Which occupied and virtual blocks of T1 and T2 matter: 8 electrons in 6 orbitals of dimethyl peroxide with its O2–O3–C4 angle at 180°

Dimethyl peroxide (C₂H₆O₂, SMILES COOC, with its heavy atoms numbered from the left), with its O2–O3–C4 angle set to 180°. Bond lengths in Å: C1–O2 1.40; O2–O3 1.42. We keep 8 electrons in 6 localized RHF/cc-pVDZ orbitals, and freeze the other 26. Filled in the mean field: 1 = σ(C1–O2), 2 = σ(O2–O3), 3 = p(O2), 4 = p(O3). Empty: 5 = σ*(O2–O3), 6 = σ*(C1–O2).

H = Σ h_pq E_pq + ½ Σ (pq|rs)(E_pq E_rs − δ_qr E_ps), where E_pq = a_p†a_q + b_p†b_q, and a and b annihilate up and down electrons. Our bounds are for this finite model, defined by these rounded integrals, with h_pq = h_qp, (pq|rs) = (qp|rs) = (rs|pq) and all others zero. Repulsion integrals under 8 were replaced by their mean field. All energies are in millihartree.
h11 = −4644, h22 = −4383, h33 = −4250, h44 = −3601, h55 = −4082, h66 = −3045, h12 = −236, h14 = 60, h15 = −112, h16 = 695, h23 = −1, h24 = 27, h25 = −261, h26 = −13, h34 = −3, h46 = 20, h56 = 66
(11|11) = 858, (11|22) = 450, (11|33) = 671, (11|44) = 307, (11|55) = 566, (11|66) = 690, (22|22) = 641, (22|33) = 494, (22|44) = 567, (22|55) = 652, (22|66) = 378, (33|33) = 800, (33|44) = 327, (33|55) = 629, (33|66) = 546, (44|44) = 759, (44|55) = 543, (44|66) = 273, (55|55) = 756, (55|66) = 470, (66|66) = 649
(12|12) = 23, (13|13) = 65, (15|15) = 34, (16|16) = 173, (23|23) = 21, (24|24) = 26, (25|25) = 198, (26|26) = 12, (35|35) = 31, (36|36) = 26, (45|45) = 26, (56|56) = 21
(11|12) = 9, (11|14) = 10, (11|15) = 9, (11|16) = −117, (11|24) = −13, (11|25) = 153, (11|26) = −21, (11|46) = 10, (22|12) = 35, (22|14) = −9, (22|15) = 31, (22|16) = −96, (22|25) = −37, (22|26) = 8, (22|46) = −9, (22|56) = −10, (33|12) = 17, (33|15) = 8, (33|16) = −178, (33|25) = 175, (33|56) = 18, (44|12) = 20, (44|15) = 19, (44|16) = −36, (44|25) = −166, (44|26) = 16, (44|46) = −23, (44|56) = −13, (55|12) = 30, (55|15) = 22, (55|16) = −149, (55|25) = 40, (55|26) = 8, (66|14) = 10, (66|16) = −22, (66|24) = −8, (66|25) = 116, (66|26) = −20, (66|46) = 13, (66|56) = 11
(12|15) = 26, (12|16) = −16, (12|26) = −9, (12|56) = −18, (13|23) = 13, (13|35) = 13, (13|36) = −33, (15|26) = −14, (15|56) = −24, (16|25) = −67, (16|26) = −11, (23|35) = 24, (24|45) = −22, (25|26) = −8, (25|46) = 11, (25|56) = 12, (26|56) = 12

We want the energy E of the lowest singlet to within 0.2, using only some blocks of the three-index conditions. A block takes each factor from one class of the mean field's orbitals: occupied (o), {1,2,3,4}; virtual (v), {5,6}. The variational 2-RDM (two-electron reduced density matrix) lower bound, or bootstrap, is a semidefinite program. Its unknowns are the one- and two-body moments (expectation values), and it minimizes ⟨H⟩ under conditions that the true state meets. The moments that it finds, the minimizer, need not be those of any state. They can be taken real, and averaged over spin rotations. We start with the sum rules ⟨N⟩ = 8, ⟨E_pq N⟩ = 8⟨E_pq⟩ and ⟨S²⟩ = 0, and with ⟨O†O⟩ ≥ 0 for every O that removes two electrons (the P condition), adds two (Q) or moves one (G). At each step we try further conditions, shortlist them, and from that list keep the cheapest that meets the target, or else the cheapest that gains at least two thirds as much as the best. A new block can be a matrix of its own, or share one with other blocks, which adds the entries between them. If it joins the last matrix that we kept, we count only the rise in cost.

For orbital 1, say, α1 = a1†a1, β1 = b1†b1, α1′ = 1 − α1, n1 = E11, m1 = 2 − n1, and z1 projects on zero occupation. A configuration lists the number of electrons in each orbital. The upper bound comes from a trial state, here the lowest singlet eigenvector, at −19750.696. Its main configurations, with their weights rounded down, are 222200 97.4%, 202220 1.4%, 022202 0.60%, 112211 0.23%, 220220 0.06%, 222020 0.04%. Numbers are computed in floating point unless they are called proved. Proved bounds are rounded outwards. Unproved energies and gains can be off by 1 in their last digit, as we round them so that they add up. Working uses the printed numbers, an expectation value given without working uses the unrounded moments, and a 0 may be a small number rounded.

Step 1. P, Q and G give −19752.682, which leaves a gap of 1.986. We show a few of the moments, rounded, in units of 10⁻⁴. We mostly pick ones that differ a lot from the trial state's, or that a test below depends on.
moment | meaning | trial state | minimizer
z1 | σ(C1–O2) empty | 64 | 72
m1n5 | holes in σ(C1–O2) times electrons in σ*(O2–O3) | 39 | 113
m1n6 | holes in σ(C1–O2) times electrons in σ*(C1–O2) | 280 | 312
m2n6 | holes in σ(O2–O3) times electrons in σ*(C1–O2) | 39 | 96
n5n6 | electrons in σ*(O2–O3) times electrons in σ*(C1–O2) | 34 | 128
E52² | a pair from σ(O2–O3) to σ*(O2–O3) | −2401 | −2455
E61² | a pair from σ(C1–O2) to σ*(C1–O2) | −1570 | −1638
Against the trial state, the minimizer changes the terms of H that move no electrons by +2.55. Among the others, it saves most on moving a pair from σ(C1–O2) to σ*(C1–O2) (−1.19), then a pair from σ(O2–O3) to σ*(O2–O3) (−1.05), then two electrons from σ(C1–O2) and σ(O2–O3) to σ*(O2–O3) and σ*(C1–O2) (−1.04).
With K = n5 + n6 electrons excited, ⟨K(K − 1)⟩/⟨K⟩ would be 1 for double excitations alone. It is 1.01 in the trial state and 1.36 in the minimizer, whose excitations come in larger bunches.

To find the numbered tests, we scan thousands of simple three-index inequalities at the minimizer, and pick a few that it breaks, favouring short ones with a large estimated gain.

Erdahl's T2 condition is ⟨O†O + OO†⟩ ≥ 0 for any sum O of products of a creator followed by two annihilators. The three-body terms cancel.
(1) This tests the amplitude for moving two electrons from σ(O2–O3) and σ*(O2–O3) to σ(C1–O2) and σ*(C1–O2) with the T2 operators u = b1†a1a2, v = b5†a1a6 and w = b6†a2a6, writing (u,v) for ⟨u†v + vu†⟩.
(u,u) = ⟨α1β1′α2 + α1′β1α2′⟩ = ⟨β1′ − α1′β1′ + α1′α2′ − β1′α2′⟩ = 84 − 72 + 16 − 27 = 1
(v,v) = ⟨α1β5′α6 + α1′β5α6′⟩ = ⟨α6 + α1′β5 − α1′α6 − β5α6⟩ = 90 + 33 − 83 − 37 = 3
(w,w) = ⟨α2α6β6′ + α2′α6′β6⟩ = ⟨α6 − α2′α6 + α2′β6 − α6β6⟩ = 90 − 20 + 28 − 75 = 23
(u,v) = ⟨−a6†b1†b5a2⟩ = −9
(u,w) = ⟨a1†b6†b1a6⟩ = 11
(v,w) = ⟨−a1†b6†b5a2⟩ = −9
For O = 3u + 2v − w, (O,O) = 9(1) + 4(3) + 23 + 12(−9) − 6(11) − 4(−9) = −94, which is impossible. The trial state gives 25.5.

T1 is like T2, but for products of three annihilators.
(2) This tests the amplitude for moving two electrons from σ(O2–O3) and σ*(O2–O3) to σ(C1–O2) and σ*(C1–O2) with the T1 operators u = a1b5a6, v = b1a5a6 and w = a2a5b5.
(u,u) = ⟨α1β5α6 + α1′β5′α6′⟩ = ⟨α1′ − α1′β5 − α1′α6 + β5α6⟩ = 84 − 33 − 83 + 37 = 5
(v,v) = ⟨β1α5α6 + β1′α5′α6′⟩ = ⟨β1′ − β1′α5 − β1′α6 + α5α6⟩ = 84 − 33 − 73 + 27 = 5
(w,w) = ⟨α2α5β5 + α2′α5′β5′⟩ = ⟨α2′ − α2′α5 − α2′β5 + α5β5⟩ = 171 − 170 − 159 + 173 = 15
(u,v) = ⟨−a1†b5†b1a5⟩ = 9
(u,w) = ⟨−a1†a6†a5a2⟩ = 0
(v,w) = ⟨−a6†b1†b5a2⟩ = −9
For O = 2u − 2v − w, (O,O) = 4(5) + 4(5) + 15 − 8(9) − 4(0) + 4(−9) = −53, which is impossible. The trial state gives 22.9.

A condition's cost is its number of Lagrange multipliers: one for an equation or inequality, and r(r + 1)/2 for each spin block with r rows, which makes 2034 for P, Q and G. Its least eigenvalue is that of its matrix at the current minimizer, in the moments' units, with a row for each distinct product of operators. Its gain is the rise in the bound when we add it and solve again.
condition | cost | least eigenvalue | gain
T1 on ooo | 220 | 9752 | 0.000
T1 on oov | 606 | −9.5 | 0.286
T1 on ovv | 146 | −7.5 | 0.130
T1 on vvv | 3 | 9773 | 0.000
T2 on o†oo | 2380 | −1.7 | 0.023
T2 on o†ov | 2608 | −19 | 0.790
T2 on o†vv | 146 | 9754 | 0.000
T2 on v†oo | 606 | 9737 | 0.000
T2 on v†ov | 664 | −16 | 0.511
T2 on v†vv | 39 | 2.4 | 0.000
We keep T2 on o†ov, and the gap falls to 1.196.

Step 2.
moment | meaning | trial state | minimizer
m1m4 | holes in σ(C1–O2) times holes in p(O3) | 1 | 28
m1n5 | holes in σ(C1–O2) times electrons in σ*(O2–O3) | 39 | 95
m4n6 | holes in p(O3) times electrons in σ*(C1–O2) | 3 | 33
n5n6 | electrons in σ*(O2–O3) times electrons in σ*(C1–O2) | 34 | 112
E51E62 | electrons from σ(C1–O2) to σ*(O2–O3) and from σ(O2–O3) to σ*(C1–O2) | −134 | −24
⟨K(K − 1)⟩/⟨K⟩ is 1.29, against 1.01 in the trial state.

(3) This tests the amplitude for moving a pair from σ(C1–O2) to σ*(C1–O2) with the T2 operators u = b1†a4a6, v = b4†a1a6 and w = b6†a1a4.
(u,u) = ⟨β1′α4α6 + β1α4′α6′⟩ = ⟨α4′ − β1′α4′ + β1′α6 − α4′α6⟩ = 9 − 7 + 69 − 9 = 62
(v,v) = ⟨α1β4′α6 + α1′β4α6′⟩ = ⟨α1′ − α1′β4′ − α1′α6 + β4′α6⟩ = 83 − 7 − 80 + 8 = 4
(w,w) = ⟨α1α4β6′ + α1′α4′β6⟩ = ⟨1 − α1′ − α4′ − β6 + α1′α4′ + α1′β6 + α4′β6⟩ = 10000 − 83 − 9 − 89 + 7 + 69 + 8 = 9903
(u,v) = ⟨−a4†b4†b1a1⟩ = −3
(u,w) = ⟨a6†b6†b1a1⟩ = −798
(v,w) = ⟨−a6†b6†b4a4⟩ = −7
For O = 13u + 8v + w, (O,O) = 169(62) + 64(4) + 9903 + 208(−3) + 26(−798) + 16(−7) = −847, which is impossible. The trial state gives 759.

From here on we list a block on its own only if its least eigenvalue is negative, and among the six lowest for single blocks. We try only a few shared matrices: up to five that add a block to the last matrix that we kept and, from step 3, up to two that pair new blocks of the other type, T1 or T2. Where there are more to choose from, we compare their least eigenvalues, and favour low ones. We solve with 14 conditions, and list 8.
condition | cost | least eigenvalue | gain
T1 on oov | 606 | −3.0 | 0.026
T2 on o†oo | 2380 | −1.7 | 0.021
T2 on v†ov | 664 | −3.1 | 0.040
T2 on o†ov and o†oo in one matrix | 7244 | −3.8 | 0.148
T2 on o†ov and o†vv in one matrix | 1298 | −1.7 | 0.069
T2 on o†ov and v†oo in one matrix | 3038 | −9.2 | 0.384
T2 on o†ov and v†ov in one matrix | 3224 | −7.9 | 0.347
T2 on o†ov and v†vv in one matrix | 615 | −5.0 | 0.073
The last addition has cut the gain of T1 on oov from 0.286 to 0.026. We keep T2 on o†ov and v†oo in one matrix, and the gap falls to 0.812.

Step 3.
moment | meaning | trial state | minimizer
m1n5 | holes in σ(C1–O2) times electrons in σ*(O2–O3) | 39 | 68
m2n6 | holes in σ(O2–O3) times electrons in σ*(C1–O2) | 39 | 67
n5n6 | electrons in σ*(O2–O3) times electrons in σ*(C1–O2) | 34 | 77
E52 | an electron from σ(O2–O3) to σ*(O2–O3) | 256 | 270
E51E62 | electrons from σ(C1–O2) to σ*(O2–O3) and from σ(O2–O3) to σ*(C1–O2) | −134 | −77

We solve with 14 conditions, and list 7.
condition | cost | least eigenvalue | gain
T1 on oov | 606 | −0.19 | 0.000
T2 on o†ov, v†oo and o†oo in one matrix | 9580 | −6.2 | 0.321
T2 on o†ov, v†oo and o†vv in one matrix | 1858 | −2.8 | 0.112
T2 on o†ov, v†oo and v†ov in one matrix | 4440 | −7.4 | 0.422
T2 on o†ov, v†oo and v†vv in one matrix | 895 | −3.3 | 0.112
T1 on oov and ovv in one matrix | 1312 | −7.1 | 0.099
T1 on ooo and ovv in one matrix | 702 | −2.3 | 0.026
We keep T2 on o†ov, v†oo and v†ov in one matrix, and the gap falls to 0.390.

Step 4. The unit is now 10⁻⁵.
moment | meaning | trial state | minimizer
m4 | holes in p(O3) | 113 | 187
z3 | p(O2) empty | 86 | 100
n5n6 | electrons in σ*(O2–O3) times electrons in σ*(C1–O2) | 340 | 523
E52m3 | an electron from σ(O2–O3) to σ*(O2–O3), times holes in p(O2) | 7 | 37
E61E52 | electrons from σ(C1–O2) to σ*(C1–O2) and from σ(O2–O3) to σ*(O2–O3) | 8990 | 9248
Against the trial state, the minimizer changes the terms of H that move no electrons by +0.97. Among the others, it saves most on moving two electrons from σ(C1–O2) and σ(O2–O3) to σ*(O2–O3) and σ*(C1–O2) (−0.34), then an electron from σ(O2–O3) to σ*(O2–O3) (−0.27), then an electron from σ(C1–O2) to σ*(C1–O2) (−0.13).

(4) This tests the amplitude for moving an electron from σ(O2–O3) to σ*(O2–O3) with the T2 operators u = b3†a2a3 and v = b3†a3a5.
(u,u) = ⟨α2α3β3′ + α2′α3′β3⟩ = ⟨β3′ + α2′α3′ − α2′β3′ − α3′β3′⟩ = 102 + 12 − 12 − 100 = 2
(v,v) = ⟨α3β3′α5 + α3′β3α5′⟩ = ⟨α3′ − α3′β3′ − α3′α5 + β3′α5⟩ = 102 − 100 − 82 + 81 = 1
(u,v) = ⟨a5†a2α3′ − a5†a2β3′⟩ = 8 − 11 = −3
For O = u + v, (O,O) = 2 + 1 + 2(−3) = −3, which is impossible. The trial state gives 0.

We solve with 12 conditions, and list 5.
condition | cost | least eigenvalue | gain
T2 on o†ov, v†oo, v†ov and o†oo in one matrix | 12012 | −29 | 0.222
T2 on o†ov, v†oo, v†ov and o†vv in one matrix | 2434 | −16 | 0.127
T2 on o†ov, v†oo, v†ov and v†vv in one matrix | 1183 | −36 | 0.186
T1 on ooo and ovv in one matrix | 702 | −22 | 0.068
T1 on oov and ovv in one matrix | 1312 | −5.5 | 0.004
The last addition has raised the gain of T1 on ooo and ovv in one matrix from 0.026 to 0.068. We keep T2 on o†ov, v†oo, v†ov and o†oo in one matrix, and the gap falls to 0.168.

T2′ extends T2 by letting each of its two squares add its own single annihilators, on any of the same orbitals, to O.
These four additions cost 22098, and meet the target. For comparison, P, Q and G would leave 0.918 with all of T1 at a cost of 2695, or 0.014 with all of T2′ at a cost of 30201.

For the conditions that we kept, the Lagrange multipliers write H as a constant plus terms with nonnegative expectation values (a sum-of-squares certificate, too long to print). Rounding them and the trial state, checking in exact arithmetic and rounding the result outwards proves −19750.864 ≤ E ≤ −19750.696.
Evaluating the certificate in the trial state shows where the remaining gap is, rounded so as to add up: 0.009 in P, 0.018 in Q, 0.036 in G and 0.105 in T2 on o†ov, v†oo, v†ov and o†oo in one matrix.